Five impenetrable particles of unequal masses

Point particles of masses 4, 1, 4, 3 and 4 keep that order in a hard box of length 1. H = −Σ(1/mᵢ)∂ᵢ², and ψ vanishes at every contact, so this is a billiard in a 5-simplex. Bound its ground energy E, in units of π².

Bounds are rounded outwards (lower ones down, upper ones up). Percentages come from the printed bounds.

Equal masses m are free fermions with E = 55/m, and adding mass lowers E, so 55/4 ≤ E ≤ 55.

Let s₀, …, s₅ be the gaps. Their product φ is positive, and its local energy Hφ/φ, whose minimum is a lower bound (Barta), is 1/(2s₀s₁) + 2/(s₁s₂) + 1/(2s₂s₃) + 2/(3s₃s₄) + 1/(2s₄s₅). Apply AM–GM with the weights (5, 8, 3, 5, 5)/26. The resulting monomial is least at s = (5, 13, 11, 8, 10, 5)/52, so π²E ≥ 8×26³/(5¹⁰·8¹⁶·10¹⁰·11¹¹·12³·13¹³·15⁵·20¹⁰)^(1/26), or E ≥ 12.46.

Dropping the kinetic energy of every (k + 1)-th particle turns it into a wall that may stand anywhere. A block between walls costs e/length², and by Hölder the blocks together cost at least (Σ∛e)³. Unequal blocks are triangles and tetrahedra, certified by finite elements. Their e and all cube roots are rounded down.

k | frozen particles | blocks' masses and e | cost
1 | 1, 3, 5 | (1) 1; (3) 1/3 | (1 + 0.693)³ ≥ 4.852
1 | 2, 4 | (4) 1/4; (4) 1/4; (4) 1/4 | (0.629 + 0.629 + 0.629)³ ≥ 6.719
2 | 1, 4 | (1, 4) 2.812; (4) 1/4 | (1.411 + 0.629)³ ≥ 8.489
2 | 2, 5 | (4) 1/4; (4, 3) 1.450 | (0.629 + 1.131)³ ≥ 5.451
2 | 3 | (4, 1) 2.812; (3, 4) 1.450 | (1.411 + 1.131)³ ≥ 16.42
3 | 1, 5 | (1, 4, 3) 6.896 | (1.903)³ ≥ 6.891
3 | 2 | (4) 1/4; (4, 3, 4) 3.835 | (0.629 + 1.565)³ ≥ 10.56
3 | 3 | (4, 1) 2.812; (3, 4) 1.450 | (1.411 + 1.131)³ ≥ 16.42
3 | 4 | (4, 1, 4) 6.027; (4) 1/4 | (1.819 + 0.629)³ ≥ 14.67

Each particle moves in k of its k + 1 rows, so E ≥ 4.852 + 6.719 ≥ 11.57, E ≥ (8.489 + 5.451 + 16.42)/2 ≥ 15.18 and E ≥ (6.891 + 10.56 + 16.42 + 14.67)/3 ≥ 16.18. From above, try Πsᵃ, with a power a for each gap.

gap | adjacent Σ1/m | a | Σ(1/m)/(2a − 1) | mean s
s₀ | 1/4 | 1 | 1/4 | 3/22 = 0.136
s₁ | 1/4 + 1 = 5/4 | 7/4 | 1/2 | 4.5/22 = 0.205
s₂ | 1 + 1/4 = 5/4 | 7/4 | 1/2 | 4.5/22 = 0.205
s₃ | 1/4 + 1/3 = 7/12 | 5/4 | 7/18 | 3.5/22 = 0.159
s₄ | 1/3 + 1/4 = 7/12 | 5/4 | 7/18 | 3.5/22 = 0.159
s₅ | 1/4 | 1 | 1/4 | 3/22 = 0.136

With Σ(2a + 1) = 22 and the fourth column's sum, Dirichlet's integral gives π²E ≤ 21×20×(41/18)/4. A polynomial factor improves on it:

degree | terms | E ≤ | excess over 16.42 | time
0 | 1 | 24.24 | 48% | 3 ms
1 | 6 | 24.05 | 46% | 4 ms
2 | 21 | 22.00 | 34% | 6 ms
3 | 56 | 21.54 | 31% | 6 ms

So 16.42 ≤ E ≤ 21.54, where the lower bound is the cost of freezing particle 3, since each row is a bound by itself. The last trial state has the mean gaps (0.126, 0.211, 0.211, 0.165, 0.163, 0.124).